SU(2) electrons at fillings 1/3, 9/10 and 11/10 of the lowest Landau level, with Rytova–Keldysh screening

Electrons with two degenerate flavours on the infinite plane are confined to the lowest Landau level, with ν particles per flux quantum. Lengths are in magnetic lengths ℓ, and energies in e²/ℓ. The sheet is polarizable, with screening length 3. The pair potential is v(r) = ∫₀^∞ exp(−z) dz/√(r² + 9z²), with transform v̂(k) = 2π/(k(1 + 3k)). We bound ε, the least interaction energy per particle less the uniform mean field, over all flavour states, in this projected model.

Bounds are rounded outwards: lower ones and their terms down, and upper ones (the trial states' energies) up. Gaps and percentages come from the printed numbers.

The guiding centres Rⱼ have a structure factor s = ⟨|Σⱼ exp(ik·Rⱼ)|²⟩/N ≥ 0, averaged over angles and without the mean density's peak. Write x = k² and [f] = ∫s f exp(−x/2) dx. A particle has on average aₘ = 2ν − 2(−1)ᵐ + [Lₘ] ≥ 0 partners of relative angular momentum m, with Laguerre's Lₘ(x). Swapping a pair's flavours gives −(−1)ᵐ, so the SU(2) generators' structure factor, also nonnegative, has moments [Lₘ]′ = 3 − (3/2)aₘ for even m and −3 + (1/2)aₘ for odd m. Pairs of holes can't be negative in number either, so aₘ ≥ 12 − 12/ν for odd m and 4 − 4/ν for even m. With U = v̂/(4π), ε = ε₀ + [U]/2, where ε₀ = −½∫U exp(−x/2) dx = −0.24502, rounded down. Since s ≥ 0, any W ≤ U has [W] ≤ [U], and any Y ≥ 0 has [Y] ≥ 0. A certificate is a W whose moment the constraints bound from below. Interval arithmetic proves each inequality for all x > 0.

ν = 1/3.
W = 0.07505L₀ + 0.0143L₁ = 0.08935 − 0.0143x ≤ U
Y = 0.0001L₀ ≥ 0

x | 0.5 | 1 | 2 | 3 | 4 | 7 | 10 | 15
U | 0.2265 | 0.1250 | 0.0674 | 0.0466 | 0.0357 | 0.0211 | 0.0151 | 0.0102
W | 0.0822 | 0.0751 | 0.0608 | 0.0465 | 0.0322 | −0.0108 | −0.0537 | −0.1252
Y | 0.0001 | 0.0001 | 0.0001 | 0.0001 | 0.0001 | 0.0001 | 0.0001 | 0.0001

So [W] − [Y]′ = 0.1212 − 0.1787ν + 0.0752a₀ + 0.0143a₁, and ε ≥ −0.24502 + 0.03081 = −0.21421.

ν = 9/10.
W = 0.0234L₀ − 0.00004L₁ − 0.0003L₂ + 0.000005L₃ = 0.023065 + 0.000625x − 0.000285x²/2 − 0.000005x³/6 ≤ U
Y = 0.00014L₀ − 0.00008L₁ + 0.0002L₂ − 0.00001L₃ = 0.00025 − 0.00029x + 0.00017x²/2 + 0.00001x³/6 ≥ 0

x | 0.5 | 1 | 1.6 | 4 | 8.5 | 15
U | 0.2265 | 0.1250 | 0.0824 | 0.0357 | 0.0176 | 0.0102
W | 0.0233 | 0.0235 | 0.0237 | 0.0232 | 0.0176 | −0.0024
Y | 0.0001 | 0.00005 | 0.00001 | 0.0006 | 0.0049 | 0.0207

So [W] − [Y]′ = 0.04498 − 0.04613ν + 0.02361a₀ + 0.00001a₃, and ε ≥ −0.24502 + 0.00173 = −0.24329.

ν = 11/10. Use the same certificate.

So [W] − [Y]′ ≥ 0.00283 + 0.02361(a₀ − 4/11) + 0.00001(a₃ − 12/11), and ε ≥ −0.24502 + 0.00141 = −0.24361.

Upper bounds come from Hartree–Fock states with full flavours and one partly filled. Uniform occupation f of a flavour gives its particles fε₀.

State | ν = 1/3 | ν = 9/10 | ν = 11/10
uniform occupation | −0.0816 | −0.2205 | −0.2249
stripes | −0.1801 (period 4.6) | −0.2319 (period 7.2) | −0.2343 (period 7.2)
triangular Wigner crystal | −0.1940 | −0.2344 (of holes) | −0.2363
triangular crystal of 2-particle bubbles | −0.1811 | −0.2279 (of holes) | −0.2310

Optimized lower bounds follow, first from the pair constraints up to a given m, and last with one group of them left out.

Constraints | ν = 1/3 | ν = 9/10 | ν = 11/10 | Time
s ≥ 0 alone | −0.2451 | −0.2451 | −0.2451 | –
m ≤ 1 | −0.2140 | −0.2443 | −0.2444 | 0.05 s
m ≤ 3 | −0.2105 | −0.2433 | −0.2436 | 0.06 s
m ≤ 5 | −0.2105 | −0.2433 | −0.2436 | 0.06 s
m ≤ 7 | −0.2105 | −0.2432 | −0.2435 | 0.09 s
m ≤ 11 | −0.2104 | −0.2431 | −0.2435 | 0.1 s
m ≤ 15 | −0.2104 | −0.2431 | −0.2435 | 0.2 s
m ≤ 19 | −0.2104 | −0.2431 | −0.2435 | 0.2 s
m ≤ 19 without aₘ ≥ 0 | −0.2451 | −0.2451 | −0.2435 | –
m ≤ 19 without the flavour channel | −0.2104 | −0.2433 | −0.2436 | –
m ≤ 19 without hole pairs | – | – | −0.2451 | –

With gaps relative to the best trial energy:
At ν = 1/3, −0.2104 ≤ ε ≤ −0.1940 (8.5%); at maximal polarization, the pair constraints of the one partly filled flavour give ε ≥ −0.2100.
At ν = 9/10, −0.2431 ≤ ε ≤ −0.2344 (3.7%); at maximal polarization, the pair constraints of the one partly filled flavour give ε ≥ −0.2349.
At ν = 11/10, −0.2435 ≤ ε ≤ −0.2363 (3.0%); at maximal polarization, the pair constraints of the one partly filled flavour give ε ≥ −0.2367.

The first amplitudes at the relaxations' optima are uncertified, and 0 means under 0.0005.

m | 0 | 1 | 2 | 3 | 4 | 5 | 6 | 7
pseudopotential Vₘ | 0.408 | 0.294 | 0.246 | 0.217 | 0.196 | 0.181 | 0.169 | 0.160
ν = 1/3: aₘ with pair constraints | 0 | 0 | 0 | 0 | 0.49 | 5.36 | 0.12 | 0
in the best trial state | 0 | 0.28 | 0 | 1.40 | 0 | 2.08 | 0 | 1.52
ν = 9/10: aₘ with pair constraints | 0 | 2.43 | 3.19 | 0.47 | 0.62 | 3.06 | 0.80 | 5.51
in the best trial state | 0 | 3.56 | 0 | 3.56 | 0 | 3.56 | 0 | 3.56
ν = 11/10: aₘ with pair constraints | 0.36 | 3.08 | 2.97 | 1.48 | 0.87 | 3.59 | 1.02 | 5.60